Two strictly correlated electrons in a nanocrystal of 8 cubes

In continuous space, the density ρ is constant on unit cubes, listed with their lowest corners: A (0,0,0) 0.2, B (0,1,0) 0.4, C (1,1,0) 0.3, D (1,2,0) 0.15, E (0,0,1) 0.2, F (0,1,1) 0.5, G (1,2,1) 0.15, H (0,1,2) 0.1. Pairs at distance d repel with w = 1/d. V is the least mean repulsion of any plan, a joint distribution of the 2 positions with density ρ.

Bounds on V are rounded outwards (lower ones down, upper ones up). Gaps come from the printed numbers.

With ∫rρ = (1.6, 2.9, 2.05) and ∫r²ρ = 9.90, the mean d² of a pair is at most 2(9.90 − 15.17/2) = 4.63, which would need a fixed centre of mass. As w is falling and convex in d², V ≥ 0.464.

A plan on cell centres becomes a continuous one, with the same distances, when all particles slide together across their cells. This one gives V ≤ 0.633:
probability | cells | d² | repulsion, rounded
0.05 | AD | 5 | 0.447
0.1 | AF | 2 | 0.707
0.05 | AG | 6 | 0.408
0.2 | BE | 2 | 0.707
0.1 | BG | 3 | 0.577
0.1 | BH | 4 | 0.500
0.3 | CF | 2 | 0.707
0.1 | DF | 3 | 0.577

For a lower bound, take any plan and round each coordinate up or down at random, independently and without bias, to a mesh of spacing h. That adds a variance of h²/6 on average, so if w″ ≤ κ the repulsion rises by at most κh²/6 for each pair and axis, or κh²/2 in all. Lowering 1/d to (3c² − d²)/(2c³) for d < c makes κ = 2/c³. Whatever the plan, each cell's weight goes equally to its corners, giving node occupations m. So for any potential u on the nodes, the rounded plan costs at least the mesh bound, Σmu + min(repulsion − Σu), minimized over all their configurations. For h = 1 and c = 2.2, with an optimal u rounded:
y = 0, z = 0, x = 0, 1: m = 0.025, 0.025; u = 0.05, 0.076
y = 1, z = 0, x = 0, 1, 2: m = 0.075, 0.1125, 0.0375; u = 0.131, 0.17, 0.095
y = 2, z = 0, x = 0, 1, 2: m = 0.05, 0.10625, 0.05625; u = 0.111, 0.15, 0.075
y = 3, z = 0, x = 1, 2: m = 0.01875, 0.01875; u = 0.042, 0
y = 0, z = 1, x = 0, 1: m = 0.05, 0.05; u = 0.089, 0.136
y = 1, z = 1, x = 0, 1, 2: m = 0.1625, 0.2, 0.0375; u = 0.205, 0.277, 0.136
y = 2, z = 1, x = 0, 1, 2: m = 0.1125, 0.1875, 0.075; u = 0.183, 0.23, 0.114
y = 3, z = 1, x = 1, 2: m = 0.0375, 0.0375; u = 0.069, 0.02
y = 0, z = 2, x = 0, 1: m = 0.025, 0.025; u = 0.05, 0.075
y = 1, z = 2, x = 0, 1: m = 0.1, 0.1; u = 0.13, 0.169
y = 2, z = 2, x = 0, 1, 2: m = 0.075, 0.09375, 0.01875; u = 0.11, 0.149, 0.074
y = 3, z = 2, x = 1, 2: m = 0.01875, 0.01875; u = 0.042, 0
y = 1, z = 3, x = 0, 1: m = 0.0125, 0.0125; u = 0.018, 0.035
y = 2, z = 3, x = 0, 1: m = 0.0125, 0.0125; u = 0.003, 0.018
Rounded down, Σmu is 0.3011 and the minimum is 0.1278, with particles at (1, 1, 1) and (1, 1, 1).

Finer meshes, with upper bounds from sliding plans across cells of side h (the best of which stands for V in gap/V), give
h | nodes | c | mesh bound | κh²/2, rounded up | V ≥ | V ≤ | gap/V | time
1 | 33 | 2.2 | 0.428 | 0.094 | 0.334 | 0.633 | 58% | 0.02 s
1/2 | 145 | 2 | 0.479 | 0.032 | 0.447 | 0.533 | 17% | 0.06 s
1/3 | 385 | 1.9 | 0.493 | 0.017 | 0.476 | 0.520 | 8.5% | 0.2 s
1/4 | 801 | 1.9 | 0.4975 | 0.0092 | 0.4883 | 0.5153 | 5.2% | 1 s

Averages over the finest plan (uncertified):
one electron in | its partner's position | distance
A, around (0.5, 0.5, 0.5) | (0.9, 2.0, 1.3) | 2.0
B, around (0.5, 1.5, 0.5) | (1.0, 1.4, 1.8) | 2.0
C, around (1.5, 1.5, 0.5) | (0.2, 1.3, 1.5) | 1.9
D, around (1.5, 2.5, 0.5) | (0.5, 1.0, 1.2) | 2.1
E, around (0.5, 0.5, 1.5) | (0.9, 2.0, 0.6) | 2.0
F, around (0.5, 1.5, 1.5) | (1.1, 1.4, 0.3) | 1.9
G, around (1.5, 2.5, 1.5) | (0.4, 1.0, 0.7) | 2.1
H, around (0.5, 1.5, 2.5) | (0.8, 1.4, 0.5) | 2.1